Certifying the spin gap of an eight-site piece of the triangular lattice in the Hubbard model

The sites, with one orbital each, lie on a triangular grid:

   1
 2   3   4   5
   6       7
     8

The 10 nearest-neighbour bonds are 1–2–3–4–5, 1–3, 2–6, 3–6, 4–7, 5–7 and 6–8. The Hamiltonian is H = −t Σ hᵢⱼ + Σ εᵢnᵢ + U Σ nᵢ↑nᵢ↓, where hᵢⱼ = Σσ (c†ᵢσ cⱼσ + h.c.) hops along a bond. Here t = −1 and U = 6, so energies are in units of |t|. The site energy εᵢ is −1 on site 8, and 0 elsewhere.

For four electrons in this finite lattice model, E(S) is the lowest energy with total spin S. Which spin lies lowest, and by how much?

Bounds are rounded outwards (lower ones down, upper ones up). Gaps and percentages come from the rounded numbers.

The one-electron levels are −2.107, −1.605, −1 (twice), −0.422, 0.386, 1.936 and 2.812, so four free electrons close a shell below a gap of 0.605.

S | multiplets | free electrons | E(S) ≤ (numerical eigenvector)
0 | 336 | −7.42 | −5.807
1 | 378 | −6.82 | −5.992
2 | 70 | −5.71 | −5.711

The trial states suggest Δ = E(0) − E(1) ≈ 0.185, but a positive lower bound on Δ needs a lower bound on E(0) above −5.992. We minimize ⟨H⟩ over moments for which ⟨A†B⟩ is a positive semidefinite matrix, and verify the dual solution in interval arithmetic. The sector enters as ⟨A†Z⟩ = 0 for Z = Σnᵢ − 4 and the total Sᶻ − S and S⁺, which annihilate a multiplet's top state. Moments are averaged over the symmetry (5↔7). Rung 0 draws A and B from 1, cᵢσ, nᵢ, nᵢ↑nᵢ↓, cᵢ↑cᵢ↓ and the spins Sᵢ, and each later rung adds a family, all together with adjoints, spin-rotated images and i ↔ j.

rung | added | moments | seconds | E(0) ≥ | E(1) ≥ | Δ ≥ | Δ ≤
0 | – | 167 and 304 | 0.2 | −7.424 | −6.819 | −1.432 | 1.012
1 | nᵢ↓cᵢ↑ on the 8 sites | 232 and 434 | 0.2 | −6.576 | −6.400 | −0.584 | 0.593
2 | Sᶻᵢcⱼ↑ + S⁻ᵢcⱼ↓ on the 10 bonds | 511 and 1038 | 1.0 | −6.154 | −6.114 | −0.162 | 0.307
3 | Sᶻᵢcₖ↑ + S⁻ᵢcₖ↓ on the 8 pairs i, k two bonds apart | 869 and 1881 | 4.0 | −6.058 | −6.066 | −0.066 | 0.259
4 | nᵢcⱼ↑ on the 10 bonds | 1372 and 2953 | 11 | −5.975 | −6.021 | 0.017 | 0.214
5 | Sᶻᵢ(nⱼ↓ − ½)cⱼ↑ + S⁻ᵢ(nⱼ↑ − ½)cⱼ↓ on the 10 bonds | 2085 and 4427 | 36 | −5.946 | −6.012 | 0.046 | 0.205
6 | Sᵢ×Sⱼ on the 10 bonds | 2099 and 4486 | 38 | −5.946 | −6.012 | 0.046 | 0.205

Rung 4 is the first to prove Δ > 0, and the last bracket is 86% as wide as the expected gap. For the other spins, a certified diagonalization gives E(2) ≥ −5.712. So the ground state is a triplet, and these bounds put every other spin at least 0.046 higher. Here the sectors are small enough for verified Cholesky factorizations of H − E. With the numerical eigenvectors they give −5.8072 ≤ E(0) ≤ −5.8071 and −5.9925 ≤ E(1) ≤ −5.9924, so 0.1852 ≤ Δ ≤ 0.1854. The differences of each rung's two lower bounds, −0.176, −0.040, 0.008, 0.046, 0.066 and 0.066 from rung 1 on, are only estimates, and rungs 1 and 2 have the sign opposite to the trial states'.

Fixing Sᶻ = 0 alone could never prove this order, since the triplet has such a component too. At rung 3 the bound with no condition on the spin is −6.093, against −6.058 for S = 0.

Some uncertified moments at rung 6, beside the symmetry-averaged trial states', are:

moment | S = 0, optimum | S = 0, trial | S = 1, optimum | S = 1, trial
⟨Sᶻ₁⟩ | 0.000 | 0.000 | 0.031 | 0.028
⟨Sᶻ₂⟩ | 0.000 | 0.000 | 0.119 | 0.115
⟨Sᶻ₃⟩ | 0.000 | 0.000 | 0.130 | 0.136
⟨Sᶻ₄⟩ | 0.000 | 0.000 | 0.194 | 0.206
⟨Sᶻ₅⟩ | 0.000 | 0.000 | 0.278 | 0.282
⟨Sᶻ₆⟩ | 0.000 | 0.000 | 0.002 | −0.004
⟨Sᶻ₈⟩ | 0.000 | 0.000 | −0.031 | −0.045
⟨h₁₂⟩ | −0.637 | −0.669 | −0.655 | −0.663
⟨h₁₃⟩ | −0.498 | −0.355 | −0.464 | −0.457
⟨h₂₃⟩ | −0.182 | −0.326 | −0.018 | −0.002
⟨h₂₆⟩ | −0.600 | −0.552 | −0.668 | −0.676
⟨h₃₄⟩ | −0.844 | −0.838 | −0.799 | −0.794
⟨h₃₆⟩ | −0.534 | −0.489 | −0.505 | −0.491
⟨h₄₅⟩ | −0.393 | −0.156 | −0.349 | −0.346
⟨h₅₇⟩ | −0.564 | −0.954 | −0.857 | −0.863
electrons per orbital at −2.107 | 1.637 | 1.606 | 1.620 | 1.616
electrons per orbital at −1.605 | 1.028 | 0.775 | 0.974 | 0.978
electrons per orbital at −1.000 | 0.580 | 0.741 | 0.649 | 0.650
electrons per orbital at −0.422 | 0.095 | 0.060 | 0.038 | 0.033

For other values of U the first rungs give these lower bounds on Δ.

U | E(1) ≤ | E(0) ≤ | difference | rung 1 | rung 2 | rung 3
−8 | −13.595 | −19.385 | −5.790 | −6.088 | −5.956 | −5.918
−2 | −8.079 | −9.379 | −1.300 | −1.513 | −1.405 | −1.385
1 | −6.517 | −6.851 | −0.334 | −0.407 | −0.359 | −0.346
2 | −6.319 | −6.463 | −0.144 | −0.380 | −0.225 | −0.186
4 | −6.100 | −6.011 | 0.089 | −0.500 | −0.158 | −0.084
8 | −5.931 | −5.747 | 0.184 | −0.634 | −0.170 | −0.061
16 | −5.830 | −5.667 | 0.163 | −0.721 | −0.187 | −0.064